BeB⁸⁺ at a bond length of 1.5, lowest π state: finding a lower bound with a short, complete proof

An electron moves around two fixed nuclei on the z axis: A, of charge 5, at z = −0.75, and B, of charge 4, at z = 0.75. The boron nucleus is A, not B. The electron's distances are a from A and b from B. E is the lowest level with angular momentum 1 about the z axis. In atomic units, without the constant Coulomb energy between A and B,
  H = −∇²/2 + V, with V = −5/a − 4/b.
A large variational calculation gives a computed E, which guides the searches but is not used in the proofs. The task is to prove a lower bound without a basis set, and to find an upper bound.

Use the prolate spheroidal coordinates λ = 2(a + b)/3 and μ = 2(a − b)/3, and let p = λ² − μ², so that λ ≥ 1, −1 ≤ μ ≤ 1 and V = 4μ/(3p) − 12λ/p. The lowest state is unique and has no nodes beyond those that its symmetry forces, so it is χ times a function of λ and μ, where χ = x + iy. As ∇²χ = 0, ∇²(χf) = χΔf, where Δf = ∇²f + 2∇χ·∇f/χ. Then
  |∇λ|² = 16(λ² − 1)/(9p), |∇μ|² = 16(1 − μ²)/(9p), ∇λ·∇μ = 0, Δλ = 64λ/(9p), Δμ = −64μ/(9p).

The local energy of φ = χ exp(−S) is
  W = Hφ/φ = V + ΔS/2 − |∇S|²/2.
For any state ψ of this form, integration by parts gives ⟨ψ|H − W|ψ⟩ = ∫|∇ψ − ψ∇φ/φ|²/2 ≥ 0, so E ≥ inf W (Barta's inequality). Here S must be finite inside the region. It may have cusps, but no kink across a surface, which would add a delta function to W. To be checked by hand, the proof must be short, so allow at most 25 terms in the numerator of W minus a constant, as one fraction in λ and μ. Limits are for ε → 0⁺. Proved bounds are rounded outwards, the window comes from the printed bounds, and its percentage is rounded up.

A beam search adds simple terms to S one at a time, within that limit, with constants sized from the variational calculation. At each step it keeps up to three forms of S, judged by their gap to the computed E and the length of the numerator, and in all it tries about 190. The steps below retrace the start of the winning form, and show in hindsight that all but the last fall short of the final bound. Each new term is compared with others that are picked afterwards, from those that do clearly worse, or from the best few of those that are too long for the search.

Start with S = αλ + βμ, for which
  W = −8α²(λ² − 1)/(9p) − 8β²(1 − μ²)/(9p) + 4(8α − 27)λ/(9p) + 4(3 − 8β)μ/(9p).
A search over simple configurations finds a few that bound inf W from above.
  At λ = 1 + ε, μ = 1 (at B), εW tends to C₁ = 16α/9 − 16β/9 − 16/3, which must not be negative.
  At λ = 1.5, μ = −1 (on the axis, 0.38 from A), W is W₁ = −8α²/9 + 64α/15 + 128β/45 − 232/15.
So inf W ≤ W₁ + 8C₁/5 = −8α²/9 + 64α/9 − 24 = −88/9 − 8(α − 4)²/9. Whatever the coefficients, that is at most −9.7.

Some candidates for a term γf, with all the coefficients optimized (computed):
  f | terms in the numerator | best γ | inf W
  ln(3 + μ) | 11 | 12 | −6.2
  μ² | 7 | −0.66 | −6.0
  1/λ² | 10 | no gain (meaning under about 1% of what is left to gain)
  ln(0.5 + μ²) | 13 | −0.75 | −6.4
Another candidate within the limit, ln(4 − μ), does better at this step. But the winning form has f = μ², for which Δf = 32(1 − 5μ²)/(9p), so that S = αλ + βμ + γμ² and
  W = 16γ(1 − μ²)/(9p) − 8α²(λ² − 1)/(9p) + 4(8α − 27)λ/(9p) + 4(3 − 8β)μ/(9p) − 64γμ²/(9p) − 8(1 − μ²)(β + 2γμ)²/(9p).
A search over simple configurations finds a few that bound inf W from above.
  At λ = 1.5, μ = −0.5 (0.75 from A), W is W₁ = −5α²/9 − β²/3 + 2βγ/3 − γ²/3 + 8α/3 + 8β/9 − 2γ/9 − 28/3.
  At λ = 1.5, μ = 1 (on the axis, 0.38 from B), W is W₂ = −8α²/9 + 64α/15 − 128β/45 − 256γ/45 − 40/3.
So inf W ≤ 64W₁/69 + 5W₂/69 = −40α²/69 − 64β²/207 + 128βγ/207 − 64γ²/207 + 64α/23 + 128β/207 − 128γ/207 − 664/69 = −6184/1035 − 8(5α − 12)²/345 − 64(β − γ − 1)²/207. Whatever the coefficients, that is at most −5.97.

Some candidates for a term δf, with all the coefficients optimized (computed):
  f | terms in the numerator | best δ | inf W
  μ²/(0.5 + μ²) | 23 | −0.12 | −5.945
  1/λ² | 12 | 0.059 | −5.960
  λ² | 9 | no gain
  μ³ | 9 | −0.15 | −5.895
  λ/(2 + λ) | 27 | −1.3 | −5.926
  μ⁵ | 12 | −0.059 | −5.940
  ln(5 + λ² − μ²) | 28 | 0.80 | −5.968
  ln(3 − μ²) | 15 | no gain
The winning form has f = μ³, for which Δf = 32(μ − 3μ³)/(3p), so that S = αλ + βμ + γμ² + δμ³ and
  W = 16γ(1 − μ²)/(9p) − 8α²(λ² − 1)/(9p) + 4(8α − 27)λ/(9p) + 4(3 − 8β)μ/(9p) + 16δμ(1 − μ²)/(3p) − 64γμ²/(9p) − 32δμ³/(3p) − 8(1 − μ²)(β + 2γμ + 3δμ²)²/(9p).
A search over simple configurations finds a few that bound inf W from above.
  At λ = 1.5, μ = −0.5 (0.75 from A), W is W₁ = −5α²/9 − β²/3 + 2βγ/3 − βδ/2 − γ²/3 + γδ/2 − 3δ²/16 + 8α/3 + 8β/9 − 2γ/9 − δ/3 − 28/3.
  At λ = 1.5, μ = 0.5 (0.75 from B), W is W₂ = −5α²/9 − β²/3 − 2βγ/3 − βδ/2 − γ²/3 − γδ/2 − 3δ²/16 + 8α/3 − 8β/9 − 2γ/9 + δ/3 − 26/3.
  At λ = 1.5, μ = −1 (on the axis, 0.38 from A), W is W₃ = −8α²/9 + 64α/15 + 128β/45 − 256γ/45 + 128δ/15 − 232/15.
So inf W ≤ 107W₁/160 + 43W₂/160 + W₃/16 = −83α²/144 − 5β²/16 + 4βγ/15 − 15βδ/32 − 5γ²/16 + γδ/5 − 45δ²/256 + 83α/30 + 8β/15 − 203γ/360 + 2δ/5 − 763/80, which is concave. Whatever the coefficients, that is at most −5.879.

Some candidates for a term ηf, with all the coefficients optimized (computed):
  f | terms in the numerator | best η | inf W
  ln(1 + λ) | 16 | −0.71 | −5.829
  μ⁴ | 11 | 0.024 | −5.888
  1/λ² | 14 | 0.063 | −5.857
  λμ² | 16 | no gain
  μ²/(1 + λ) | 30 | 0.27 | −5.890
The winning form has f = ln(1 + λ), for which Δf = (64λ/(1 + λ) − 16(λ² − 1)/(1 + λ)²)/(9p), so that S = αλ + βμ + γμ² + δμ³ + η ln(1 + λ).
The winning form has one more term, ln(1.5 − μ), which raises inf W to about −5.815 (computed). But no short proof is found beyond this step, so stop here.
This step's optimum has α ≈ 2.56, β ≈ 0.565, γ ≈ −0.715, δ ≈ −0.146 and η ≈ −0.713. To leave room to round the coefficients, aim for E ≥ −5.833. No short proof of that is found, so settle for E ≥ −5.84. The best bound proved along the way is E ≥ −5.833, with S = 64λ/25 + 57μ/100 − 71μ²/100 − 7μ³/50 − 71 ln(1 + λ)/100, but its proof is not short enough to check by hand.

Round the coefficients to fractions one at a time, optimizing the rest again. Repeat with larger denominators, and keep the shortest proof found. With S = 2.5625λ + 0.565μ − 0.7125μ² − 0.145μ³ − 0.7125 ln(1 + λ),
  p(V + 5.84) = 146λ²/25 − 12λ + 4μ/3 − 146μ²/25
  pΔS/2 = 82λ/9 − 38λ/(15(1 + λ)) + 19(λ² − 1)/(30(1 + λ)²) − 19/15 − 626μ/225 + 19μ²/3 + 58μ³/25
  p|∇S|²/2 = 8(41/16 − 57/(80(1 + λ)))²(λ² − 1)/9 + 8(1 − μ²)(113/200 − 57μ/40 − 87μ²/200)²/9
The variables separate, as p(W + 5.84) = F + G with
  F = −26λ/9 + 146λ²/25 − 38λ/(15(1 + λ)) + 19(λ² − 1)/(30(1 + λ)²) − 8(41/16 − 57/(80(1 + λ)))²(λ² − 1)/9
  G = −19/15 − 326μ/225 + 37μ²/75 + 58μ³/25 − 8(1 − μ²)(113/200 − 57μ/40 − 87μ²/200)²/9
Numerically, F is lowest near λ = 1.43, at 1.6493, and G near μ = −1.00, at −1.6444. As p > 0, it is enough to prove F ≥ 1.647 and G ≥ −1.647.
Clearing the denominators of F,
  N = 36000(1 + λ)(F − 1.647) = 27428 − 37812λ + 12965λ² + 115λ³
Put λ = 1 + w, with w ≥ 0. Then
  N = 2696 − 11537w + 13310w² + 115w³
Rounding each coefficient down gives N ≥ 5Q, where
  Q = 538 − 2320w + 2660w² + 23w³
    Its terms come closest to cancelling near w = 0.45, so try simple squares, including some that are small there, and choose among them by linear programming:
    = 65(4 − 9w)²/2 + 18 + 20w + 55w²/2 + 23w³
Clearing the denominators of G,
  M = 45000(1.647 + G) = 4346 − 790μ − 26594μ² − 9600μ³ + 53994μ⁴ + 49590μ⁵ + 7569μ⁶
Put μ = 1 − 2v, with 0 ≤ v ≤ 1. Then
  M = 78515 − 853124v + 3512020v² − 6829248v³ + 6647664v⁴ − 3040128v⁵ + 484416v⁶
    = 12000(1 − v)²(2 − 9v + 7v²)² + 847(1 − v)(6 − 29v + 28v²)² + 30v²(2 − 3v²)² + 6369v²(1 − v)²/10 + (1 − v)³(100 + 1500v + 1040328v³ + 595v⁴)/10 + 13 + 4v + 81v²/10 + v⁵/10 + 3v⁶/10 + 119v⁷/2
In the final forms, every term is a product of squares and of factors that are nonnegative in the allowed ranges, so W ≥ −5.84 everywhere, and E ≥ −5.84.

For an upper bound, try ψ = χP exp(−S), with S = αλ and P a polynomial. With the parameters optimized (computed), a constant polynomial gives −5.6038. Add up to three more terms, one at a time, for as long as each closes at least 5% of the gap to the computed E and leaves the working short.
For the first of them, 10 candidates are tried. The best, and a few of those that do clearly worse, would give:
  μ²: −5.6961
  μ⁴: −5.6760
  μ³: −5.6359
Keep μ².
The other nine are tried for the next term, and are listed in the same way:
  λ³: −5.6968
  λμ: −5.7700
  λ: −5.6961
  λμ²: −5.6961
  μ: −5.7874
Keep μ.
The other eight are tried for the next term, and are listed in the same way:
  λμ²: −5.7874
  μ³: −5.7950
  λ³: −5.7879
Keep μ³.

Take S = 16λ/7 and P = 13 + 14μ² − 8μ − 5μ³. By the variational principle E ≤ ⟨WP² + |∇P|²/2⟩/⟨P²⟩, where ⟨X⟩ is the mean of X with weight |χ|² exp(−2S). Here
  W = V + ΔS/2 − |∇S|²/2 = 4(512 − 427λ + 147μ − 512λ²)/(441p)
  P² = 169 − 208μ + 428μ² − 354μ³ + 276μ⁴ − 140μ⁵ + 25μ⁶
  |∇P|²/2 = 8(64 − 448μ + 960μ² − 392μ³ − 799μ⁴ + 840μ⁵ − 225μ⁶)/(9p)
The volume element times |χ|² is proportional to (1 − μ²)(λ² − 1)(λ² − μ²), with μ from −1 to 1 and λ from 1 to ∞. Every integrand is then a polynomial times exp(−kλ), and the integrals Aₙ of λⁿ exp(−kλ) obey Aₙ = A₀ + nAₙ₋₁/k.
With the exact means, ⟨P²⟩ ≈ 265.827 and ⟨WP² + |∇P|²/2⟩ ≈ −1540.45, which proves E ≤ −5.7949.

Together, −5.84 ≤ E ≤ −5.7949, a window of 0.0451. The continuum for this symmetry starts at 0, so the state is bound, and the window is at most 0.78% of its binding energy.